The spectral gap from a supersymmetric partner

(a) On the line let W = 3x³ − 3x|x| + x/4 and H₋ = −d²/dx² + W² − W′. Bound the gap Δ above its ground state.
(b) As in (a), with W = 3x³ − 3x|x| + 3x/2.

Bounds are rounded outwards (lower ones down, upper ones up). Percentages come from the rounded numbers as printed.

(a) With Q = d/dx + W, H₋ = Q†Q annihilates the normalizable exp(−∫W). QQ† has the same spectrum without that zero, so Δ is the lowest level of H = QQ† = −d²/dx² + V, with V = W² + W′. V and its ground state are even, so only x > 0 is written. For x > 0, V = 9x⁶ − 18x⁵ + 21x⁴/2 − 3x³/2 + 145x²/16 − 6x + 1/4.

The Bakry–Émery bound Δ ≥ inf 2W′ says nothing, as 2W′ = 18x² − 12x + 1/2 gets down to about −1.5.

For real w(x), integrating ‖ψ′ + wψ‖² by parts gives H = A†A + U, with A = d/dx + w and U = V + w′ − w² (w(0) = 0 leaves no boundary term). As A†A ≥ 0, Δ ≥ inf U, and a number lies under U if the difference can be written with no negative term.

With w = ax, U = 9x⁶ − 18x⁵ + 21x⁴/2 − 3x³/2 + (145/16 − a²)x² − 6x + a + 1/4, and inf U is largest near a = 1.86. For w = 2x,
  w′ = 2 and w² = 4x²
  U = 9x⁶ − 18x⁵ + 21x⁴/2 − 3x³/2 + 81x²/16 − 6x + 9/4
  U − 1/2 = (x − 1/2)²[(x − 1)²(9x² + 9x + 2) + (25/4)(x − 2/5)²] + (9/4)(x − 2/3)² ≥ 0
so Δ ≥ 1/2 = 0.5.

With w = bx² + ax, U = 9x⁶ − 18x⁵ + (21/2 − b²)x⁴ − (2ab + 3/2)x³ + (145/16 − a²)x² + (2b − 6)x + a + 1/4, and inf U is largest near a = 1.32 and b = 1.08. For w = 17x²/16 + 21x/16,
  w′ = 17x/8 + 21/16 and w² = 289x⁴/256 + 357x³/128 + 441x²/256
  U = 9x⁶ − 18x⁵ + 2399x⁴/256 − 549x³/128 + 1879x²/256 − 31x/8 + 25/16
  U − 24/25 = (x − 1/3)²[(x − 21/20)²(9x² + 69x/10 + 241/49) + 6343x²/313600 + 1091x/84000] + 127x²/1800 + 221x/5400 ≥ 0
so Δ ≥ 24/25 = 0.96.

No orthogonality is needed for an upper bound on the partner. The state ψ = e^(−a²x²/2) has ⟨xⁿ⁺²⟩/⟨xⁿ⟩ = (n + 1)/(2a²) and ⟨x⟩ = 1/(√π·a), and kinetic energy a²/2. So ⟨H⟩ = a²/2 + 135/(8a⁶) − 36/(√π·a⁵) + 63/(8a⁴) − 3/(2√π·a³) + 145/(32a²) − 6/(√π·a) + 1/4, which has a minimum near a = 1.54, and a = 3/2 gives Δ ≤ 9/8 + 40/27 − 128/(27√π) + 14/9 − 4/(9√π) + 145/72 − 4/√π + 1/4 < 1.244.

So 0.960 ≤ Δ ≤ 1.244, a gap of 24% of Δ itself. Numerically (uncertified) Δ ≈ 1.1727. On the same scale the lower bounds 0.500 and 0.960 miss it by 57% and 18%, and the upper by 6.1%.

(b) For x > 0, V = 9x⁶ − 18x⁵ + 18x⁴ − 9x³ + 45x²/4 − 6x + 3/2.

As H = H₋ + 2W′ and
  2W′ − 1 = 18x² − 12x + 2 = 18(x − 1/3)² ≥ 0
the Bakry–Émery bound is Δ ≥ 1.

With w = ax, U = 9x⁶ − 18x⁵ + 18x⁴ − 9x³ + (45/4 − a²)x² − 6x + a + 3/2, and inf U is largest near a = 1.92. For w = 2x,
  w′ = 2 and w² = 4x²
  U = 9x⁶ − 18x⁵ + 18x⁴ − 9x³ + 29x²/4 − 6x + 7/2
  U − 15/8 = (x − 1/2)²[9x²(x − 1/2)² + 9x²/2 + 5/2] + (49/16)(x − 4/7)² ≥ 0
so Δ ≥ 15/8 = 1.875.

With w = bx² + ax, U = 9x⁶ − 18x⁵ + (18 − b²)x⁴ − (2ab + 9)x³ + (45/4 − a²)x² + (2b − 6)x + a + 3/2, and inf U is largest near a = 1.39 and b = 1.53. For w = 39x²/25 + 34x/25,
  w′ = 78x/25 + 34/25 and w² = 1521x⁴/625 + 2652x³/625 + 1156x²/625
  U = 9x⁶ − 18x⁵ + 9729x⁴/625 − 8277x³/625 + 23501x²/2500 − 72x/25 + 143/50
  U − 513/200 = (x − 1/4)²[(x − 9/10)²(9x² + 27x/10 + 58239/10000) + 147x/6250 + 323/656250] + (20449/672000)(x − 19/286)² ≥ 0
so Δ ≥ 513/200 = 2.565.

The state ψ = e^(−a²x²/2) has ⟨xⁿ⁺²⟩/⟨xⁿ⟩ = (n + 1)/(2a²) and ⟨x⟩ = 1/(√π·a), and kinetic energy a²/2. So ⟨H⟩ = a²/2 + 135/(8a⁶) − 36/(√π·a⁵) + 27/(2a⁴) − 9/(√π·a³) + 45/(8a²) − 6/(√π·a) + 3/2, which has a minimum near a = 1.65, and a = 5/3 gives Δ ≤ 25/18 + 19683/25000 − 8748/(3125√π) + 2187/1250 − 243/(125√π) + 81/40 − 18/(5√π) + 3/2 < 2.744.

So 2.565 ≤ Δ ≤ 2.744, a gap of 6.7% of Δ itself. Numerically (uncertified) Δ ≈ 2.6676. On the same scale the lower bounds 1.000, 1.875 and 2.565 miss it by 63%, 30% and 3.8%, and the upper by 2.9%.